TM gap above band 1 of a hexagonal photonic crystal of round rods, with plane group p3m1

Light in the plane of an infinite crystal obeys −∇²E = (2πν)² εE, for the field perpendicular to the plane, where ν is 1 over the vacuum wavelength. The cell is spanned by two unit vectors 120° apart. With centres in fractional coordinates, ε = 16 in discs of radius 0.08 centred at (0.55, 0.1), (0.55, 0.45) and (0.9, 0.45); ε = 16 in a disc of radius 0.04 centred at (1/3, 2/3); and ε = 1 elsewhere. Bound max ν₁(k) and min ν₂(k) over the Brillouin zone.

Bounds, including that on |k|, are rounded outwards (lower ones down, upper ones up). So are the percentages that bound gap/midgap, which come from the printed bounds on ν.

Wave vectors are listed in the reciprocal basis, so exp(2πi G·r) is periodic for integers G = (h, j), and |G|² = (4/3)[h² + hj + j²]. The discs fill f = 3×π×0.08²/(√3/2) ≈ 0.06965 and π×0.04²/(√3/2) ≈ 0.005804 of the cell. So ε has mean 2.132 and Fourier coefficients 15 × Σ f F S, where F = 2J₁(x)/x at x = 2π|G| × radius, and S is the mean of exp(−2πi G·r) over the centres. These are the first few, with each entry calculated from unrounded values:

G | G² | x | F | S | coefficient
(1, 0) | 4/3 | 0.58, 0.29 | 0.958, 0.990 | −0.364 + 0.402i, −0.5 − 0.866i | −0.408 + 0.328i
(1, 1) | 4 | 1.01, 0.50 | 0.879, 0.969 | −0.059, 1 | 0.031
(2, 0) | 16/3 | 1.16, 0.58 | 0.841, 0.958 | 0.642 − 0.075i, −0.5 + 0.866i | 0.523 + 0.007i
(2, 1) | 28/3 | 1.54, 0.77 | 0.733, 0.928 | −0.214 − 0.547i, −0.5 − 0.866i | −0.204 − 0.489i
(3, 0) | 12 | 1.74, 0.87 | 0.666, 0.908 | −0.495 + 0.856i, 1 | −0.265 + 0.596i
(2, 2) | 16 | 2.01, 1.01 | 0.573, 0.879 | 0.127, 1 | 0.153
(3, 1) | 52/3 | 2.09, 1.05 | 0.544, 0.869 | 0.466 − 0.132i, −0.5 + 0.866i | 0.227 − 0.010i

Write [g] for a function's matrix in the kept plane waves. Ritz's method, with [ε], gives upper bounds. By Cauchy–Schwarz, multiplication by a positive g is at least the operator that is [1/g]⁻¹ on those waves and 0 on the rest. Apply that to g = c − ε, with a constant c > 16. The omitted waves then decouple and see ε = c. So replacing [ε] by c − [1/g]⁻¹ gives lower bounds, so long as each omitted wave has |k + G|² ≥ cν².

For example, at k = (1/2, 0) keep the two waves with |k + G|² = 1/3, the next having 1. The better standing wave puts 0.0755 + 0.0349 of its square in the discs, so its Ritz value is ν² ≈ (1/3)/(0.1104×16 + 0.8896×1), and ν₁ ≤ 0.355. For ν = 0.224, c ≈ 19.93, and the replacement's larger eigenvalue is c − 1/(0.1104×0.25445 + 0.8896×0.052826) ≈ 6.612, at most |k|²/ν² ≈ 6.643. So ν₁ ≥ 0.224 there.

Symmetry and time reversal leave 1/12 of the zone, a triangle with corners Γ = (0, 0), M = (1/2, 0) and K = (1/3, 1/3). There |k| ≤ 0.6667, so c = (least omitted |G| − 0.6667)²/0.58², rounded down, serves up to ν = 0.58. Where a coarse search puts the edges:

waves | next G² | c | ν₁ at K | ν₂ at M | time
13 | 16/3 | 8.02 | ≤ 0.370, no lower bound | ≤ 0.430, no lower bound | 3 ms
43 | 52/3 | 36.3 | [0.333, 0.358] | [0.389, 0.416] | 8 ms
121 | 48 | 116 | [0.3520, 0.3550] | [0.4093, 0.4126] | 45 ms
349 | 388/3 | 340 | [0.35414, 0.35475] | [0.41159, 0.41219] | 0.7 s

With 349 waves, the symmetry points and corners have:

k | vacuum ν² | ν₁ | ν₂
Γ | 0, 4/3 (×6) | [0.000, 0.001] | [0.542, 0.543]
M | 1/3 (×2) | [0.329, 0.331] | [0.411, 0.413]
K | 4/9 (×3) | [0.354, 0.355] | [0.432, 0.433]

The quadratic form is convex in k. So on a triangle, the top Ritz value in the centre's lowest state is greatest at a corner, and bounds ν₁ from above. Five triangles give ν₁ ≤ 0.3790:

corners | its ν there
Γ, M, (1/6, 1/6) | 0.0471, 0.3790, 0.2218
(1/6, 1/6), (1/3, 1/12), (1/4, 1/4) | 0.2252, 0.2843, 0.3179
(1/4, 1/4), (1/3, 1/12), (1/3, 5/24) | 0.3142, 0.2863, 0.3357
(1/4, 1/4), (1/3, 5/24), K | 0.3218, 0.3336, 0.3722
(1/3, 1/12), M, K | 0.3029, 0.3380, 0.3782

For ν₂, take the lower-bound form, replace it by its tangent in k at the centre, and add a large penalty, of rank one, on its own lowest state there. The least eigenvalue is then at most ν₂², and concave in k, so it's least at a corner. Five triangles give ν₂ ≥ 0.3824:

corners | its ν there
Γ, (1/4, 0), (1/6, 1/6) | 0.5361, 0.4931, 0.4826
(1/6, 1/6), (1/3, 1/12), K | 0.4795, 0.4453, 0.3977
(1/4, 0), (1/3, 1/12), (1/6, 1/6) | 0.4938, 0.4458, 0.4858
(1/4, 0), M, (1/3, 1/12) | 0.4886, 0.3824, 0.4488
(1/3, 1/12), M, K | 0.4356, 0.3960, 0.4059

Now bisect the worst cell repeatedly, each half keeping its parent's bound if that is better.

triangles | max ν₁ ≤ | min ν₂ ≥ | gap/midgap ≥ | time
1 + 1 | 0.4190 | 0.3650 | not proved | 0.3 s
5 + 5 | 0.3790 | 0.3824 | 0.8% | 1.5 s
20 + 20 | 0.3553 | 0.4109 | 14.5% | 6.8 s
80 + 80 | 0.3548 | 0.4115 | 14.7% | 25 s

So 0.3548 < ν < 0.4115 has no TM mode. Conversely ν₁ ≥ 0.35414 at K and ν₂ ≤ 0.41219 at M, which encloses both edges and limits the ratio to 15.2%. Before rounding, the cutoff's uncertainty in those two levels makes up nearly all of the enclosures' combined width. Those two Ritz states hold 80% and 63% of their electric energy where ε = 16.

TE modes fill this gap: band 1 runs from 0 at Γ to above 0.579 at K.

With 151 waves and other sizes:

radius | max ν₁ | min ν₂
0.065, 0.025 | [0.400, 0.405] | [0.455, 0.460]
0.075, 0.035 | [0.366, 0.371] | [0.423, 0.428]
0.085, 0.045 | [0.337, 0.341] | [0.394, 0.398]
0.095, 0.055 | [0.312, 0.316] | [0.367, 0.371]

Raising ε anywhere lowers every frequency, so 0.371 < ν < 0.394 stays free of TM modes even if each radius errs independently by up to 0.005.